Random springs in a harmonic ladder with unequal legs: the zero-point energy

Atoms of mass 1 (A) and 1/4 (B) on the infinite ladder with unequal legs (one leg of A sites and one of B sites) have one displacement x each. An A site (1/2 of all) has 2 AA bonds and 1 rung bond, and a B site has 2 BB bonds and 1 rung bond. A bond costs ½K(x_i − x_j)², with K = 1 (AA), 2 (BB) and 1 (rung). Independently, with probability 1/3, each bond has its stiffness multiplied by 1/9.
Bound the quantum ground-state energy per atom, e, with ħ = 1.

Bounds and ranges, including those in percent, are rounded outwards (lower ends down, upper ends up). Gaps and other percentages come from the printed bounds.

Let ξ = 1 or 1/9 be the factor on a bond's stiffness, so that ξ_k = ⟨ξᵏ⟩ = 19/27, 163/243, 1459/2187, 13123/19683. With D the force-constant matrix in mass-weighted coordinates, e = ½ tr √D per atom. This is 1.45193 to 1.45208 if every ξ = 1, and 0.48397 to 0.48403 if every ξ = 1/9. It is jointly concave in the ξ's and, as a trace norm, jointly convex in their square roots. By Jensen's inequality, the uniform crystal with ξ = 19/27 gives e ≤ 1.2182, and that with ξ = 49/81 = ⟨√ξ⟩² gives e ≥ 1.1292. The latter is also the energy of two pure domains, up to rounding.

At most μ₀ = 1 mode per atom can have ω > 0. The moments μ_k = tr Dᵏ per atom are sums over closed walks on the springs. Staying on one has the weight K(1/m_i + 1/m_j), and stepping to another at the same atom ±K/m. Using one bond j times brings a factor ξ_j:
μ₁ = (23/2)ξ₁ = 437/54
μ₂ = (285/2)ξ₂ + 131ξ₁² = 233947/1458
μ₃ = (4229/2)ξ₃ + 5115ξ₁ξ₂ + 771ξ₁³ ≈ 4093.749
μ₄ = (66177/2)ξ₄ + 101636ξ₁ξ₃ + 49203ξ₂² + 66866ξ₁²ξ₂ + 128ξ₁⁴ ≈ 114155.6

Now 2e sums ω over the modes, and μ_k sums ω²ᵏ. By Hölder's inequality, e ≤ ½√(μ₀μ₁) ≤ 1.4224 and e ≥ ½√(μ₁³/μ₂) ≥ 0.9087. Polynomials that are nonnegative for ω ≥ 0 and have no odd power beyond ω, summed over the modes, do better:
(ω − 1.5)²(ω − 5)²(ω² + 13ω + 49.75) = ω⁶ − 62ω⁴ + 1636.9375ω² − 4119.375ω + 2798.4375 ≥ 0, so 8238.75e ≤ 2798.4375μ₀ + 1636.9375μ₁ − 62μ₂ + μ₃, or e ≤ 1.2370.
ω(ω − 3)²(ω − 5)²(79ω³ + 1264ω² + 7201ω + 15360) = 79ω⁸ − 5597ω⁶ + 145549ω⁴ − 2066175ω² + 3456000ω ≥ 0, so 6912000e ≥ 2066175μ₁ − 145549μ₂ + 5597μ₃ − 79μ₄, or e ≥ 1.0504.

Such polynomials with n double roots need the moments up to μ_2n, and the best roots are Gauss nodes. The moments are exact, from an expansion in the fluctuations of ξ with the listed number of terms.
n | μ_2n/μ_(2n−1) | terms | e ≥ | e ≤ | gap/upper bound | seconds from n − 1 to n
2 | 27.9 | 118 | 1.064 | 1.233 | 14% | 0.003
3 | 30.0 | 560 | 1.118 | 1.203 | 7.1% | 0.005
4 | 31.1 | 2408 | 1.137 | 1.190 | 4.5% | 0.01
5 | 31.8 | 9656 | 1.148 | 1.184 | 3.0% | 0.04
6 | 32.2 | 37078 | 1.1543 | 1.1794 | 2.1% | 0.2
8 | 32.9 | 503780 | 1.1613 | 1.1758 | 1.2% | 3
9 | 33.1 | 1812880 | 1.1633 | 1.1749 | 0.99% | 9
In all, 1.1633 ≤ e ≤ 1.1749.

The random mixture lies 3.0% to 4.1% above two pure domains. At other probabilities, with n = 8:
probability | μ₁ | μ₂ | e ≥ | e ≤ | excess over domains
0.1 | 943/90 | 237.17 | 1.3653 | 1.3760 | 0.7% to 1.6%
0.25 | 161/18 | 30223/162 | 1.2367 | 1.2498 | 2.2% to 3.3%
0.5 | 115/18 | 18235/162 | 1.0020 | 1.0195 | 3.5% to 5.4%
0.75 | 23/6 | 51.5 | 0.7454 | 0.7654 | 2.6% to 5.5%
0.9 | 2.3 | 3161/150 | 0.5831 | 0.6024 | 0.3% to 3.8%